A one-dimensional cluster A₂B₂C with contact forces

The real line holds two bosons A of mass 3, two bosons B of mass 3 and one particle C of mass 2. H = Σpᵢ²/2mᵢ + Σgᵢⱼδ(xᵢ − xⱼ) over ten pairs (ħ = 1), where g(AA) = −4, g(AB) = −1, g(AC) = −2, g(BB) = −4 and g(BC) = −1. Is A₂B₂C stable, and where is the bottom E of its spectrum?

Decimal bounds, including those on the margin of stability, are rounded outwards (lower ones down, upper ones up). Percentages come from the printed bounds.

A pair of reduced mass μ has the cusp exp(−κ|x|), with κ = −μg: κ(AA) = 4 × 3/2 = 6, κ(AB) = 1 × 3/2 = 3/2, κ(AC) = 2 × 6/5 = 12/5, κ(BB) = 4 × 3/2 = 6 and κ(BC) = 1 × 6/5 = 6/5. So A₂ is bound at −½ × 6 × 4 = −12, AB is bound at −½ × 3/2 × 1 = −3/4, AC is bound at −½ × 12/5 × 2 = −12/5, B₂ is bound at −½ × 6 × 4 = −12 and BC is bound at −½ × 6/5 × 1 = −3/5.

Hall–Post: the internal kinetic energy is the sum of the pairs' relative ones with weights (mᵢ + mⱼ)/14, and each weight divides that pair's energy. That gives E ≥ −12/(3/7) − 4 × (3/4)/(3/7) − 2 × (12/5)/(5/14) − 12/(3/7) − 2 × (3/5)/(5/14) = −399/5 = −79.8000.

Barta: E is at least the least Hψ/ψ of any positive ψ. The product ψ of the ten cusps cancels every δ, and decays in each gap at the rate a = Σκ of the pairs spanning it. With vᵢ = −∂ᵢ ln ψ/mᵢ, the 16 orderings up to reflection have
ordering | a | v | Hψ/ψ = −Σ½mv² | probability
AABBC | 57/5, 54/5, 15, 36/5 | −19/5, 1/5, −7/5, 13/5, 18/5 | −1194/25 | 0.0956
AABCB | 57/5, 54/5, 15, 51/5 | −19/5, 1/5, −7/5, 12/5, 17/5 | −1194/25 | 0.0675
AACBB | 57/5, 54/5, 42/5, 51/5 | −19/5, 1/5, 6/5, −3/5, 17/5 | −1026/25 | 0.1206
ABABC | 57/5, 93/5, 15, 36/5 | −19/5, −12/5, 6/5, 13/5, 18/5 | −1389/25 | 0.0555
ABACB | 57/5, 93/5, 15, 51/5 | −19/5, −12/5, 6/5, 12/5, 17/5 | −1389/25 | 0.0392
ABBAC | 57/5, 93/5, 69/5, 36/5 | −19/5, −12/5, 8/5, 11/5, 18/5 | −1359/25 | 0.0604
ABBCA | 57/5, 93/5, 69/5, 57/5 | −19/5, −12/5, 8/5, 6/5, 19/5 | −1431/25 | 0.0381
ABCAB | 57/5, 93/5, 93/5, 51/5 | −19/5, −12/5, 0, 14/5, 17/5 | −297/5 | 0.0316
ABCBA | 57/5, 93/5, 93/5, 57/5 | −19/5, −12/5, 0, 12/5, 19/5 | −303/5 | 0.0141
ACABB | 57/5, 69/5, 42/5, 51/5 | −19/5, −6/5, 9/5, −3/5, 17/5 | −1146/25 | 0.0943
ACBAB | 57/5, 69/5, 93/5, 51/5 | −19/5, −6/5, −8/5, 14/5, 17/5 | −1401/25 | 0.0426
BAABC | 51/5, 93/5, 15, 36/5 | −17/5, −14/5, 6/5, 13/5, 18/5 | −1359/25 | 0.0621
BAACB | 51/5, 93/5, 15, 51/5 | −17/5, −14/5, 6/5, 12/5, 17/5 | −1359/25 | 0.0438
BABAC | 51/5, 93/5, 69/5, 36/5 | −17/5, −14/5, 8/5, 11/5, 18/5 | −1329/25 | 0.0675
BACAB | 51/5, 93/5, 93/5, 51/5 | −17/5, −14/5, 0, 14/5, 17/5 | −291/5 | 0.0177
BBAAC | 51/5, 42/5, 69/5, 36/5 | −17/5, 3/5, −9/5, 11/5, 18/5 | −1074/25 | 0.1494
The least value, in ABCBA, proves E ≥ −303/5 = −60.6000. The probabilities go as 1/Πa, halved for ABCBA and BACAB with no separate mirror image, and averaging with their unrounded values gives E ≤ −49.7002.

The v need not be a gradient. Squaring ∂ᵢ + mᵢvᵢ proves E ≥ −max Σ½mv² whenever the separation speeds of two neighbours, before and after their exchange, add up to at least −2g: 8 for AA, 2 for AB, 4 for AC, 8 for BB and 2 for BC. The optimum rounds to this, with v reversed and negated in mirror images.
ordering | v | Σ½mv²
AABBC | −3.99, 0.01, −1.18, 2.82, 3.52 | 50.2879
AABCB | −4.07, −0.07, −0.92, 2.26, 3.56 | 50.2423
AACBB | −4.22, −0.22, 1.05, −0.13, 3.87 | 50.3784
ABABC | −3.63, −2.2, 0.99, 2.52, 3.5 | 50.2711
ABACB | −3.73, −2.01, 0.84, 2.34, 3.36 | 50.3979
ABBAC | −3.49, −2.48, 1.52, 1.99, 3.67 | 50.3704
ABBCA | −3.37, −2.49, 1.51, 1.23, 3.55 | 50.1723
ABCAB | −3.59, −2.02, −0.09, 2.41, 3.28 | 50.3106
ABCBA | −3.41, −2.28, 0, 2.28, 3.41 | 50.4795
ACABB | −3.98, −1.41, 1.32, −0.19, 3.81 | 50.1906
ACBAB | −3.73, −1.26, −1.19, 2.32, 3.44 | 50.4051
BAABC | −3.27, −2.7, 1.3, 2.3, 3.58 | 50.26075
BAACB | −3.14, −2.86, 1.14, 2.47, 3.19 | 50.37325
BABAC | −3.44, −2.45, 1.21, 2.21, 3.74 | 50.26405
BACAB | −3.1, −2.67, 0, 2.67, 3.1 | 50.2167
BBAAC | −3.83, 0.17, −1.49, 2.51, 3.94 | 50.3506
In BBAAC, for instance, BB has 2 × 4 = 8, BA has −1.66 + 3.66 = 2 with BABAC, AA has 2 × 4 = 8 and AC has 1.43 + 2.57 = 4 with BBACA. Hence E ≥ −50.4795.

For an upper bound, let the rate in a gap depend freely on the two groups that it separates: a = 11.5 for A–AB₂C, 10.6 for B–A₂BC, 7.4 for C–A₂B₂, 11.9 for A₂–B₂C, 18.3 for AB–ABC, 14.2 for AC–AB₂, 10 for B₂–A₂C and 15.1 for BC–A₂B.
ordering | probability | v | Σ½mv² | contacts Σga
AABBC | 0.0959 | −23/6, −2/15, −16/15, 77/30, 3.7 | 47.35 | −46 − 11.9 − 60.4 − 7.4 = −125.7
AABCB | 0.0669 | −23/6, −2/15, −16/15, 2.25, 53/15 | 47.56 | −46 − 11.9 − 15.1 − 10.6 = −83.6
AACBB | 0.1011 | −23/6, −2/15, 0.95, −0.2, 53/15 | 41.76 | −46 − 23.8 − 10 − 42.4 = −122.2
ABABC | 0.0623 | −23/6, −34/15, 16/15, 77/30, 3.7 | 55.03 | −11.5 − 18.3 − 15.1 − 7.4 = −52.3
ABACB | 0.0435 | −23/6, −34/15, 16/15, 2.25, 53/15 | 55.24 | −11.5 − 18.3 − 30.2 − 10.6 = −70.6
ABBAC | 0.0663 | −23/6, −34/15, 41/30, 34/15, 3.7 | 53.95 | −11.5 − 73.2 − 14.2 − 14.8 = −113.7
ABBCA | 0.0427 | −23/6, −34/15, 41/30, 1.35, 23/6 | 56.41 | −11.5 − 73.2 − 14.2 − 23 = −121.9
ABCAB | 0.0359 | −23/6, −34/15, 0, 77/30, 53/15 | 58.36 | −11.5 − 18.3 − 36.6 − 10.6 = −77
ABCBA | 0.0166 | −23/6, −34/15, 0, 34/15, 23/6 | 59.50 | −11.5 − 18.3 − 18.3 − 11.5 = −59.6
ACABB | 0.0847 | −23/6, −1.35, 1.4, −0.2, 53/15 | 45.59 | −23 − 28.4 − 10 − 42.4 = −103.8
ACBAB | 0.0463 | −23/6, −1.35, −41/30, 77/30, 53/15 | 55.27 | −23 − 14.2 − 18.3 − 10.6 = −66.1
BAABC | 0.0676 | −53/15, −77/30, 16/15, 77/30, 3.7 | 53.89 | −10.6 − 73.2 − 15.1 − 7.4 = −106.3
BAACB | 0.0472 | −53/15, −77/30, 16/15, 2.25, 53/15 | 54.10 | −10.6 − 73.2 − 30.2 − 10.6 = −124.6
BABAC | 0.0719 | −53/15, −77/30, 41/30, 34/15, 3.7 | 52.81 | −10.6 − 18.3 − 14.2 − 14.8 = −57.9
BACAB | 0.0195 | −53/15, −77/30, 0, 77/30, 53/15 | 57.22 | −10.6 − 36.6 − 36.6 − 10.6 = −94.4
BBAAC | 0.1316 | −53/15, 0.2, −1.4, 34/15, 3.7 | 43.12 | −42.4 − 10 − 56.8 − 14.8 = −124
The unrounded entries give E ≤ −50.0183, and sums of 3, 8 and 24 such functions, with identical particles told apart and then symmetrized, give −50.0597, −50.1309 and −50.1654 (3.8 s).

Against E ≤ −50.1654, relative gaps are 59% for Hall–Post, 21% for Barta and 0.28% for the unrounded v, whose bound is −50.3062 (40 ms). Uncertified, the optimum's multipliers (and the trial state) give probability 0.117 (0.126) to BBAAC, 0.096 (0.096) to AABBC and 0.086 (0.094) to AACBB, the trial state's three likeliest orderings, while ⟨δ⟩ is 7.09 (7.05) for AA, 4.65 (4.64) for AB, 4.59 (4.57) for AC, 6.85 (6.83) for BB and 3.92 (3.92) for BC.

The same bound on the fragments gives thresholds of at least −34.4589 for C + A₂B₂, at least −32.5744 for B₂ + A₂C, at least −26.4454 for A₂ + B₂C, at least −26.3700 for B + A₂BC, at least −22.4016 for A + AB₂C, at least −17.4884 for AC + AB₂, at least −15.6884 for BC + A₂B and at least −5.5184 for AB + ABC. So A₂B₂C is stable, by at least 15.7065, or about 31% of |E|.